The total spin of the ground state of a Heisenberg magnet on a graph of nine sites and nine bonds

Site i has spin sᵢ and spin vector Sᵢ (ħ = 1). How large can the total spin of a ground state be, and how much does a larger spin cost?
  H = 2S₁·S₂ + 2S₂·S₃ + S₂·S₄ + 2S₂·S₅ + S₄·S₆ + 2S₅·S₇ + 2S₅·S₈ + S₅·S₉ + S₆·S₉, with all spins 1/2

Bounds are rounded outwards (lower ones down, upper ones up). Percentages come from the rounded numbers as printed.

First take the state with
  S₁ + S₃ (spin 1) and S₂ coupled to spin 1/2 up, with scalar product −1 and ⟨S₁ᶻ⟩ = ⟨S₃ᶻ⟩ = 1/3, ⟨S₂ᶻ⟩ = −1/6
  S₄ + S₉ (spin 1) and S₆ coupled to spin 1/2 up, with scalar product −1 and ⟨S₄ᶻ⟩ = ⟨S₉ᶻ⟩ = 1/3, ⟨S₆ᶻ⟩ = −1/6
  S₇ + S₈ (spin 1) and S₅ coupled to spin 1/2 up, with scalar product −1 and ⟨S₅ᶻ⟩ = −1/6, ⟨S₇ᶻ⟩ = ⟨S₈ᶻ⟩ = 1/3
In a group of sites at its largest spin p, Sᵢ acts as sᵢ/p times the group's spin, and an inner bond gives sᵢsⱼ. The moments follow from a rule: if spins p and q are coupled to total spin S with Sᶻ = S, the first has the mean z component [S(S+1) + p(p+1) − q(q+1)]/(2S + 2). A bond between separate factors of the state gives ⟨Sᵢᶻ⟩⟨Sⱼᶻ⟩. This gives ⟨H⟩ = 2·(−1/2) + 2·(−1/2) + (−1/6)·(1/3) + 2·(−1/6)·(−1/6) − 1/2 + 2·(−1/2) + 2·(−1/2) + (−1/6)·(1/3) − 1/2 = −91/18 ≤ −5.0555.

If the spins of two groups of sites add up to p ≥ q, the scalar product of their spin vectors is at least −q(p + 1). Two groups of sites whose spins add up to p and q have, at total spin S, a scalar product of at least [S(S+1) − p(p+1) − q(q+1)]/2. When a block's field μ equals one of its allowed values of S, S(S+1)/2 − μS is least there. A multiplet of spin 5/2 or more has a member with Σᵢ Sᵢᶻ ≥ 5/2. On it, write H as the sum of the left sides in
  S₂·(S₁ + S₃) − (3/2)(S₁ + S₂ + S₃)ᶻ ≥ (15/4 − 3/4 − 2)/2 − 9/4 = −7/4
  S₂·(S₁ + S₃ + S₄ + S₅) ≥ −(1/2)·3 = −3/2
  S₅·(S₇ + S₈) − (3/2)(S₅ + S₇ + S₈)ᶻ ≥ −7/4
  S₅·(S₂ + S₇ + S₈ + S₉) ≥ −3/2
  S₆·(S₄ + S₉) − (3/2)(S₄ + S₆ + S₉)ᶻ ≥ −7/4
  (3/2)Σᵢ Sᵢᶻ ≥ 15/4
The shared terms add up: 1 + 1 = 2 for S₁·S₂, S₂·S₃, S₂·S₅, S₅·S₇, S₅·S₈; −1·(3/2) + 3/2 = 0 for S₂ᶻ, S₁ᶻ, S₃ᶻ, S₅ᶻ, S₇ᶻ, S₈ᶻ, S₆ᶻ, S₄ᶻ, S₉ᶻ. So its energy is at least −9/2 = −4.5.

Every ground state therefore has spin at most 3/2, and reaching spin 5/2 costs at least −9/2 + 91/18 = 5/9 ≥ 0.5555. Numerically (uncertified) the two energies are −5.448 and −3.925, so that is 36% of the true cost.